Choosing moments to bound the energy of an acyclic C₁₀H₁₂ non-Kekulé diradical in the Hubbard model

The molecule is C₁₀H₁₂, with the SMILES [CH2]C([CH2])=CC(C=C)=CC=C. Its 10 carbons, numbered in that order, have one π orbital each, and the nine bonds are 1–2–3, 4–5–6–7, 8–9–10, 2–4 and 5–8. The Hamiltonian is H = −t Σ hᵢⱼ + U Σ nᵢ↑nᵢ↓, where hᵢⱼ = Σσ (c†ᵢσ cⱼσ + h.c.) hops along a bond. Here t = 1 and U = 4, so energies are in units of t.

E₀ is the lowest energy of this finite lattice model with 10 π electrons. Which of 10 families of constraints raise a lower bound on it most?

Bounds are rounded outwards (lower ones down, upper ones up), and in the table of candidates, shares between 1.5% and 2% are rounded down. Unless stated otherwise, gaps and percentages come from the printed numbers.

The Hückel levels are ±2.101, ±1.618, ±1.259, ±0.618 and 0 (twice), so 10 free electrons leave an open shell, with two in the two orbitals at 0, at a total of −11.19. With the interaction, the best determinant found, with Sᶻ = 1, gives E₀ ≤ −4.1887, and a Lanczos vector of spin 1 over 63,504 determinants gives E₀ ≤ −5.1073. Their difference, 0.9186, serves as the correlation energy.

A ground state makes the matrix ⟨A†B⟩ positive semidefinite for A, B in any list of operators, and has ⟨A†(Σnᵢ − 10)⟩ = 0, so the least ⟨H⟩ under these conditions is a lower bound. The first list has 1, cᵢσ, nᵢ, nᵢ↑nᵢ↓, cᵢ↑cᵢ↓, the spins Sᵢ and their adjoints. Averaging over spin rotations, particle–hole conjugation and the symmetry (1↔3) leaves 177 unknown moments, and the bound is −11.1928, which up to rounding is no better than dropping the interaction. No state has the optimal moments found. They make atom 6 empty, single and double with probabilities p₀ = 0.000, p₁ = 1.000 and p₂ = 0.000, for which Cauchy–Schwarz limits √(⟨h₅₆⟩² + ⟨h₆₇⟩²) to √(8p₁)(√p₀ + √p₂) = 0.00, yet they have √(0.822² + 1.816²) = 1.99.

At atom 2 the equations of motion are
  [c₂↑, H] = −c₁↑ − c₃↑ − c₄↑ + 4n₂↓c₂↑,
  [n₂↓c₂↑, H] = 4n₂↓c₂↑ − (n₂↓c₁↑ − S⁻₂c₁↓ + c†₁↓c₂↑c₂↓) − (n₂↓c₃↑ − S⁻₂c₃↓ + c†₃↓c₂↑c₂↓) − (n₂↓c₄↑ − S⁻₂c₄↓ + c†₄↓c₂↑c₂↓).
They suggest some of these 10 candidates, each taken together with adjoints, spin-rotated images and i ↔ j:
- Hubbard operators: nᵢ↓cᵢ↑ on the 10 atoms
- spin-flip hops: c†ᵢ↑cⱼ↓ on the 9 bonds
- singlet pairs: cᵢ↑cⱼ↓ − cᵢ↓cⱼ↑ on the 9 bonds
- spin-dressed electrons: Sᶻᵢcⱼ↑ + S⁻ᵢcⱼ↓ on the 9 bonds
- charge-dressed electrons: nᵢcⱼ↑ on the 9 bonds
- pair-dressed holes: c†ⱼ↓cᵢ↑cᵢ↓ on the 9 bonds
- spin-3/2 operators: S⁺ᵢcⱼ↓ on the 9 bonds
- assisted hops: Σσ (nᵢ,−σ − ½)c†ᵢσ cⱼσ on the 9 bonds
- distant spin dressings: Sᶻᵢcₖ↑ + S⁻ᵢcₖ↓ on the 10 pairs i, k two bonds apart
- two-site density matrices: ρ ⪰ 0 on the 9 bonds

Each round tries every candidate left. The table gives the share of the remaining gap that it closes, and the best is kept. A row ends when its family is kept. Nothing tried in round 6 reaches 2%, so we stop there. Figures for sets whose bounds aren't printed use unrounded values.

candidate | round 1 | round 2 | round 3 | round 4 | round 5 | round 6
Hubbard operators | 85%
spin-flip hops | 5% | 0% | 13% | <0.1% | <0.1% | 0%
singlet pairs | 56% | 0% | 0% | 0% | 0% | 0.4%
spin-dressed electrons | 0% | 58%
charge-dressed electrons | 67% | 20% | 5% | 6%
pair-dressed holes | 57% | 8% | 2% | 4% | 24%
spin-3/2 operators | 0% | 0% | 36% | <0.1% | <0.1% | 0%
assisted hops | 53% | 0% | 0% | 0% | 0% | 0%
distant spin dressings | 0% | 34% | 56%
two-site density matrices | 43% | 0% | 1% | 1% | 1.9% | 0.2%

round | added | moments | largest block | seconds for the kept set | E₀ ≥ | gap/correlation energy
1 | Hubbard operators | 230 | 18 | 0.07 | −6.0252 | 100%
2 | spin-dressed electrons | 393 | 34 | 0.1 | −5.4901 | 42%
3 | distant spin dressings | 675 | 51 | 0.3 | −5.2774 | 19%
4 | charge-dressed electrons | 991 | 67 | 1.3 | −5.2673 | 17%
5 | pair-dressed holes | 1387 | 83 | 1.9 | −5.2293 | 13%

The spin-dressed electrons work together with the Hubbard operators: they raise the bound by under 0.001 in round 1, but by 0.5351 in round 2. Once the Hubbard operators are in, the gain from charge-dressed electrons falls from 4.062 to 0.183. Leaving one family out of the final set multiplies its gap by 4.6 (Hubbard operators), 2.9 (spin-dressed electrons), 2.5 (distant spin dressings), 1.34 (charge-dressed electrons) and 1.31 (pair-dressed holes).

Here are some uncertified moments of the optima found, beside the symmetry-averaged trial state's. Spin correlations are left out where the energy needn't fix them yet.

moment | round 1 | round 2 | round 5 | trial state
⟨n₁↑n₁↓⟩ | 0.044 | 0.050 | 0.054 | 0.054
⟨n₂↑n₂↓⟩ | 0.121 | 0.116 | 0.120 | 0.121
⟨n₄↑n₄↓⟩ | 0.074 | 0.085 | 0.092 | 0.091
⟨n₅↑n₅↓⟩ | 0.110 | 0.114 | 0.119 | 0.121
⟨n₆↑n₆↓⟩ | 0.093 | 0.097 | 0.097 | 0.097
⟨h₁₂⟩ | 1.029 | 0.955 | 0.936 | 0.953
⟨h₂₄⟩ | 0.879 | 0.842 | 0.834 | 0.770
⟨h₄₅⟩ | 0.967 | 0.972 | 0.983 | 0.959
⟨h₅₆⟩ | 0.864 | 0.763 | 0.685 | 0.660
⟨h₅₈⟩ | 0.930 | 0.932 | 0.959 | 0.939
⟨S₁·S₂⟩ | – | −0.361 | −0.313 | −0.325
⟨S₂·S₄⟩ | – | −0.295 | −0.231 | −0.203
⟨S₄·S₅⟩ | – | −0.354 | −0.312 | −0.304
⟨S₅·S₆⟩ | – | −0.249 | −0.152 | −0.141

The mean occupations per one-electron orbital, each rounded on its own, are:

level | round 1 | round 2 | round 5 | trial state
−2.101 | 1.903 | 1.851 | 1.841 | 1.835
−1.618 | 1.851 | 1.803 | 1.791 | 1.778
−1.259 | 1.783 | 1.757 | 1.742 | 1.733
−0.618 | 1.526 | 1.591 | 1.606 | 1.591
0.000 | 1.000 | 1.000 | 1.000 | 1.000
0.618 | 0.474 | 0.409 | 0.394 | 0.409
1.259 | 0.217 | 0.243 | 0.258 | 0.267
1.618 | 0.149 | 0.197 | 0.209 | 0.222
2.101 | 0.097 | 0.149 | 0.159 | 0.165

With the multipliers checked in interval arithmetic, the families kept give −5.2293 ≤ E₀ ≤ −5.1073. For other values of U, here is the bracket with the first list and Hubbard operators, and the share of it that one more family closes.

U | 1 | 2 | 8 | 16
E₀ ≤ | −9.115 | −7.431 | −2.931 | −1.528
E₀ ≥ | −9.408 | −8.007 | −3.861 | −2.149
spin-flip hops | 0% | 0% | 0% | 0%
singlet pairs | 0% | 0% | 0% | 0%
spin-dressed electrons | 65% | 62% | 59% | 61%
charge-dressed electrons | 14% | 17% | 20% | 17%
pair-dressed holes | 11% | 10% | 6% | 2%
spin-3/2 operators | 0% | 0% | 0% | 0%
assisted hops | 0% | 0% | 0% | 0%
distant spin dressings | 55% | 46% | 22% | 11%
two-site density matrices | 0% | 0% | 0% | 0%